Weighted clusters for the transverse-field Ising ferromagnet on the triangle-decorated honeycomb lattice, J = (−1, −1), h = 1.5

Spins 1/2 with Pauli matrices X, Y, Z sit on the infinite honeycomb lattice with an extra site joined to both ends of every bond. Its 2D cell has five sites (A1, A2, B1 to B3), and A2(−1,0) is A2 shifted by (−1,0) cells. Each cell's nine bonds form two symmetry classes:
class 1, J₁ = −1: A1–A2, A1–A2(−1,0), A1–A2(0,−1) (original bonds, making a connected net)
class 2, J₂ = −1: A1–B1(0,−1), A1–B2, A1–B3(−1,0), A2–B1, A2–B2, A2–B3 (making a connected net)
H = Σ J ZᵢZⱼ − h Σ Xᵢ counts each bond once, with h = 1.5. Bound the ground-state energy per site, e.

Bounds are rounded outwards (lower ones down, upper ones up), and a tiny safety margin can shift even round values. Gaps and percentages come from the printed numbers.

Let z₁, z₂ be the means of ⟨ZZ⟩ over each class and x(A), x(B) those of ⟨X⟩ over each letter's sites. Then e = −0.6 z₁ − 1.2 z₂ − 0.6 x(A) − 0.9 x(B). A site's X term anticommutes with its half of its bonds, of norm 3 at an A site and 1 at a B site. Their squares add, so e ≥ −(2/5)√(1.5² + 3²) − (3/5)√(1.5² + 1²) ≥ −2.4234.

Any state bounds e from above. These repeat a unit along the given cell vectors, perhaps with commuting or disjoint gates on top, so that interval arithmetic can evaluate them on the infinite lattice.
optimized unit | repeated by | e ≤
five unentangled spins | (1,0) (0,1) | −2.1828
five spins with 9 commuting gates exp(−iθSᶻSᶻ), one a bond, in local axes | (1,0) (0,1) | −2.1859
one 15-site cluster | (1,1) (1,−2) | −2.1854
one 15-site cluster joined by three 4-site gates | (1,1) (1,−2) | −2.1861

For Anderson's cluster bound, spread one cell's total couplings, −3 for z₁, −6 for z₂, −3 for x(A) and −4.5 for x(B), over the matching terms in a cluster, to make an operator W. Averaged over its symmetry copies, ⟨W⟩ = 5e in the ground state, so e ≥ λ/5 for its lowest eigenvalue λ. The weights can be tuned, and other terms added with weights that cancel over equivalent places, since neither changes that average. These are six of 44 clusters tried with tuned weights, each the best trade-off of bound and simplicity in its size range, except III, picked as a weaker contrast:
I, a class-2 bond with three of its five neighbours: A1, B1(0,−1), A2(0,−1), A2, A2(−1,0)
II, A1 with its six neighbours: A1, B2, B1(0,−1), B3(−1,0), A2, A2(−1,0), A2(0,−1)
III, B1 with its two neighbours and four further sites: B1, A2, A1(0,1), B2, B3, B2(0,1), B3(−1,1)
IV, a class-2 bond with its five neighbours and two further sites: A1, B1(0,−1), A2(0,−1), B2, B3(−1,0), A2, A2(−1,0), A1(0,−1), A1(1,−1)
V, a class-1 bond with eight of its nine neighbours: A1, A2, B1, B3, B1(0,−1), B3(−1,0), A1(1,0), A1(0,1), A2(−1,0), A2(0,−1)
VI, B1 with its two neighbours and ten further sites: B1, A1(0,1), A2, B2, B3, A1, A1(1,0), B2(0,1), B3(−1,1), A2(0,1), A2(−1,1), B2(1,0), B3(−1,0)

The table has certified lower bounds on e, with the number of free weights in brackets. The gap is from a row's best bound to the best trial state's energy, relative to that energy's magnitude, 2.1861.
cluster | sites | bonds by class | equal weights | tuned weights | added pair terms | added three-site terms | gap | seconds
I | 5 | 3+2 | −2.2439 | −2.1989 (4) | −2.1952 (11) | −2.1948 (22) | 0.40% | 0.1
II | 7 | 3+6 | −2.2136 | −2.1901 (2) | −2.1900 (4) | −2.1900 (6) | 0.18% | 0.2
III | 7 | 1+6 | −2.2147 | −2.1993 (2) | −2.1983 (7) | −2.1981 (16) | 0.55% | 0.4
IV | 9 | 5+6 | −2.2312 | −2.1881 (9) | −2.1867 (40) | −2.1866 (184) | 0.023% | 40
V | 10 | 5+8 | −2.2076 | −2.1888 (3) | −2.1876 (13) | −2.1875 (40) | 0.064% | 3
VI | 13 | 5+12 | −2.2226 | −2.1869 (14) | not run | not run | 0.037% | 15
On IV, tuned weights close 96% of the gap from −2.2312, added pair terms 3.1% and added three-site terms 0.22%.

Number the sites of II from 1 to 7. Each row's terms share its weight evenly.
for | terms | equal weight | mean in a ground state of that W | tuned weight
z₁ | 1–5, 1–6, 1–7 | −3 | 0.879 | −3
z₂ | 1–2, 1–3, 1–4 | −3 | 0.753 | −4.6
z₂ | 2–5, 3–7, 4–6 | −3 | 0.719 | −1.4
x(A) | 1 | −0.75 | 0.194 | −1.9
x(A) | 5, 6, 7 | −2.25 | 0.443 | −1.1
x(B) | 2, 3, 4 | −4.5 | 0.638 | −4.5
Equal weights let x(A) be 0.194 on site 1 but 0.443 on the equivalent site 5. Tuning gives these two terms the weights −1.9 and −0.37, and both means become 0.309 in a mixture of the tuned W's lowest states. With these rounded weights, interval Cholesky factorization proves W ≥ −10.9505, so e ≥ −2.1901.

The best lower bound is the table's entry for IV with added three-site terms, whose certificate isn't printed. So −2.1866 ≤ e ≤ −2.1861. Quantum Monte Carlo on 980 sites at temperature 1/10 gives an uncertified −2.1863 ± 0.0003.

Retuning cluster IV, without added terms, at other values of h gives these bounds, beside its uncertified means:
h | e ≥ | z₁ | z₂ | x(A) | x(B)
0 | −1.8001 | 1.00 | 1.00 | 0.00 | 0.00
0.5 | −1.8455 | 0.99 | 0.97 | 0.09 | 0.24
1 | −1.9777 | 0.97 | 0.88 | 0.18 | 0.46
2 | −2.4708 | 0.79 | 0.60 | 0.46 | 0.76
2.5 | −2.8253 | 0.60 | 0.44 | 0.65 | 0.86
3.5 | −3.6872 | 0.31 | 0.24 | 0.87 | 0.95
Used as a trial state at another h, the original ground state has energy e + (−0.4 x(A) − 0.6 x(B))(h − 1.5), which can't be below that row's bound. Since e ≤ −2.1861, h = 2 gives 0.4 x(A) + 0.6 x(B) ≤ (−2.4708 + 2.1861)/(−0.5) ≤ 0.570 and h = 1 gives 0.4 x(A) + 0.6 x(B) ≥ (−1.9777 + 2.1861)/0.5 ≥ 0.416.